Two coupled potential curves

(a) A particle on the line with two internal states has H = −d²/dx² + [[V₁, C], [C, V₂]] (ħ²/2m = 1), with V₁ = 4x² + 2x, V₂ = 4x² − 2x and C = 5. Enclose its lowest energy E₀.
(b) As in (a), with V₂ = 4x² − 2x + 4.

Bounds are rounded outwards (lower ones down, upper ones up). Gaps and percentages come from the rounded numbers as printed.

(a) Each channel obeys −d²/dx² ≥ W′ − W² with a W of its own. So with Uᵢ = Vᵢ + Wᵢ′ − Wᵢ², H ≥ E if U₁ > E and (U₁ − E)(U₂ − E) ≥ C² everywhere.

The uncoupled oscillators' W₁ = 2x + 1/2 and W₂ = 2x − 1/2 give the constants 7/4 and 7/4, so E₀ ≥ 7/4 − √25 = −13/4 = −3.25.

Take W₁ = W₂ = 15x/8, and E = −63/20. Then
  U₁ − E = 31x²/64 + 2x + 201/40 = (31/64)(x + 64/31)² + 3671/1240
  U₂ − E = 31x²/64 − 2x + 201/40
  (U₁ − E)(U₂ − E) − C² = 961x⁴/4096 + 1111x²/1280 + 401/1600
so E₀ ≥ −63/20 = −3.15.

Take W₁ = 23x/12 + 1/8 and W₂ = 23x/12 − 1/8, and E = −25/8. Then
  U₁ − E = 47x²/144 + 73x/48 + 965/192 = (47/144)(x + 219/94)² + 3671/1128
  U₂ − E = 47x²/144 − 73x/48 + 965/192
  (U₁ − E)(U₂ − E) − C² = 2209x⁴/20736 + 13381x²/13824 + 9625/36864
so E₀ ≥ −25/8 = −3.125.

Upper bound. Put exp(−a(x − bᵢ)²/2) in channel i, with overlap exp(−a(b₁ − b₂)²/4). For a = 2, b₁ = −1/15 and b₂ = 1/15, the channels' energies are 1 + 1 − 26/225 = 424/225 and 1 + 1 − 26/225 = 424/225, and their coupling is 5e^(−2/225). So E₀ ≤ 424/225 − √(25e^(−4/225)) < −3.0713.

So −3.1250 ≤ E₀ ≤ −3.0713, a gap of 2.8% of the height above the lower adiabatic curve's minimum (1.93). Numerically (uncertified) E₀ ≈ −3.07236. On the same scale the lower bounds −3.2500, −3.1500 and −3.1250 miss it by 9.2%, 4.0% and 2.7%, and the upper by 0.055%.

(b) The uncoupled oscillators' W₁ = 2x + 1/2 and W₂ = 2x − 1/2 give the constants 7/4 and 23/4, so E₀ ≥ 15/4 − √(2² + 25) = 15/4 − √29 > −1.6352.

Take W₁ = W₂ = 15x/8 + 1/5, and E = −19/12. Then
  U₁ − E = 31x²/64 + 5x/4 + 2051/600 = (31/64)(x + 40/31)² + 48581/18600
  U₂ − E = 31x²/64 − 11x/4 + 4451/600
  (U₁ − E)(U₂ − E) − C² = 961x⁴/4096 − 93x³/128 + 34781x²/19200 − 51x/400 + 129001/360000 = (961/4096)x²(x − 48/31)² + 23681x²/19200 + (1/64)(x − 102/25)² + 7073/72000
so E₀ ≥ −19/12 > −1.5834.

Take W₁ = 31x/16 + 1/4 and W₂ = 31x/16, and E = −31/20. Then
  U₁ − E = 63x²/256 + 33x/32 + 137/40 = (63/256)(x + 44/21)² + 1313/560
  U₂ − E = 63x²/256 − 2x + 599/80
  (U₁ − E)(U₂ − E) − C² = 3969x⁴/65536 − 1953x³/8192 + 12759x²/20480 + 2231x/2560 + 2063/3200 = (3969/65536)x²(x − 124/63)² + (3977/10240)(x + 46/41)² + 81767/524800
so E₀ ≥ −31/20 = −1.55.

For a = 2, b₁ = −1/8 and b₂ = 0, the channels' energies are 1 + 1 − 3/16 = 29/16 and 1 + 1 + 4 = 6, and their coupling is 5e^(−1/128). So E₀ ≤ 125/32 − √((67/32)² + 25e^(−1/64)) < −1.4785.

So −1.5500 ≤ E₀ ≤ −1.4785, a gap of 3.7% of the height above the lower adiabatic curve's minimum (1.94). Numerically (uncertified) E₀ ≈ −1.47983. On the same scale the lower bounds −1.6352, −1.5834 and −1.5500 miss it by 8.0%, 5.3% and 3.6%, and the upper by 0.069%.